61 particles with the Gaussian core exp(−4r²) in a periodic 2D cell

61 identical classical particles lie in a periodic cell of area 61, which is a 60° rhombus. They and their images interact by v(r) = exp(−4r²). Enclose e₀, the least value of the energy per particle e.

Bounds, including the one on the difference from the infinite crystal, are rounded outwards (lower ones down, upper ones up). Gaps come from the printed bounds.

The edges are 8.393, 8.393, and the wave exp(2πik·x) with indices (n₁ n₂) has k² = q/52.828, where q = n₁² + n₂² − n₁n₂. Take Ewald's split v = s + w with s = v and w = 0, as this Gaussian is narrow, and let a hat denote the Fourier transform. Then e = b + ½ Σ s(r) + ½ Σ m ŵ(k). The first sum is over a particle's partners and images, averaged over particles, and the second over k ≠ 0, with m = |Σ exp(2πik·x)|²/3721. The constant is b = [ŵ(0) − w(0)]/2 = 0. Both sums are nonnegative, so e₀ ≥ 0.

A Bravais lattice fits if its reciprocal basis has integer indices with determinant ±61. The best found are:
basis | q | first three r (partners) | ½ Σ s | e, at most
(5 9) (4 −5) | 61, 61 | 1.075 (6), 1.861 (6), 2.149 (6) | 0.02959672 | 0.0295968
(8 3) (1 8) | 49, 57 | 0.963 (2), 1.039 (2), 1.396 (2) | 0.03850 | 0.03850
(1 7) (9 2) | 43, 67 | 0.902 (2), 1.126 (2), 1.312 (2) | 0.0459 | 0.0459
(7 2) (1 9) | 39, 73 | 0.859 (2), 1.176 (2), 1.355 (2) | 0.0569 | 0.0569
None of 304 numerical descents beats the first.

Following Delsarte and Yudin, move a function g(x) = Σ g_k cos(2πk·x)/61 from the first sum to the second. Both stay nonnegative if g lies below s summed over images and g_k ≥ −ŵ(k), and the bound rises by [g₀ − g(0)]/2. Linear programs find g, and Taylor bounds on boxes prove the inequality. Gaps are relative to the 0.0296 between b and the upper bound. The relaxed (dual) optimum can give an unused wave an impossible m ≤ −0.002, and the first with k² < 5.5 is named.
q up to | waves | lower bound | gap | violated | seconds
16 | 60 | 0.0036 | 88% | m(5 3) = −0.22 | 0.2
31 | 120 | 0.02147 | 27% | m(6 6) = −0.26 | 0.3
57 | 210 | 0.028876 | 2.4% | m(10 6) = −0.078 | 0.4
117 | 432 | 0.029352 | 0.83% | m(11 11) = −0.17 | 0.9
175 | 648 | 0.0295943 | 0.0084% | – | 1.7 (second of two passes)
259 | 954 | no gain | – | – | 2.7
So 0.0295943 ≤ e₀ ≤ 0.0295968. The smallest gaps also reflect the solver's tolerance, which tightens from row to row.

Some waves of the best certificate, with m averaged over those related by symmetry (uncertified; 0 means zero within the solvers' tolerance):
indices | number | q | k | g_k | m, relaxed | m, trial
(1 1) | 6 | 1 | 0.138 | 0.258 | 0 | 0
(2 1) | 6 | 3 | 0.238 | 0.226 | 0 | 0
(2 2) | 6 | 4 | 0.275 | 0.211 | 0 | 0
(6 6) | 6 | 36 | 0.826 | 0.0120 | 0 | 0
(7 4) | 12 | 37 | 0.837 | 0.0109 | 0 | 0
(7 5) | 12 | 39 | 0.859 | 0.00831 | 0 | 0
(7 6) | 12 | 43 | 0.902 | 0.00451 | 0 | 0
(8 4) | 6 | 48 | 0.953 | 0.0020 | 0 | 0
(7 7) | 6 | 49 | 0.963 | 0.0014 | 0 | 0
(8 5) | 12 | 49 | 0.963 | 0.0016 | 0 | 0
(8 6) | 12 | 52 | 0.992 | 0.00069 | 0 | 0
(8 7) | 12 | 57 | 1.039 | 3.4×10⁻⁹ | 0 | 0
(9 5) | 12 | 61 | 1.075 | 0 | 0.50 | 0.50
(9 6) | 12 | 63 | 1.092 | 8.0×10⁻⁶ | 0 | 0
(8 8) | 6 | 64 | 1.101 | 0 | 0.00063 | 0
(9 7) | 12 | 67 | 1.126 | 0.00017 | 0 | 0
(9 8) | 12 | 73 | 1.176 | 0.00057 | 0 | 0
(10 5) | 6 | 75 | 1.192 | 0.00058 | 0 | 0
(10 6) | 12 | 76 | 1.199 | 0.00067 | 0 | 0
(10 7) | 12 | 79 | 1.223 | 0.00090 | 0 | 0

The infinite triangular crystal has e = 0.02959672. The trial matches that, and nothing in this cell is more than 2.5×10⁻⁶ lower.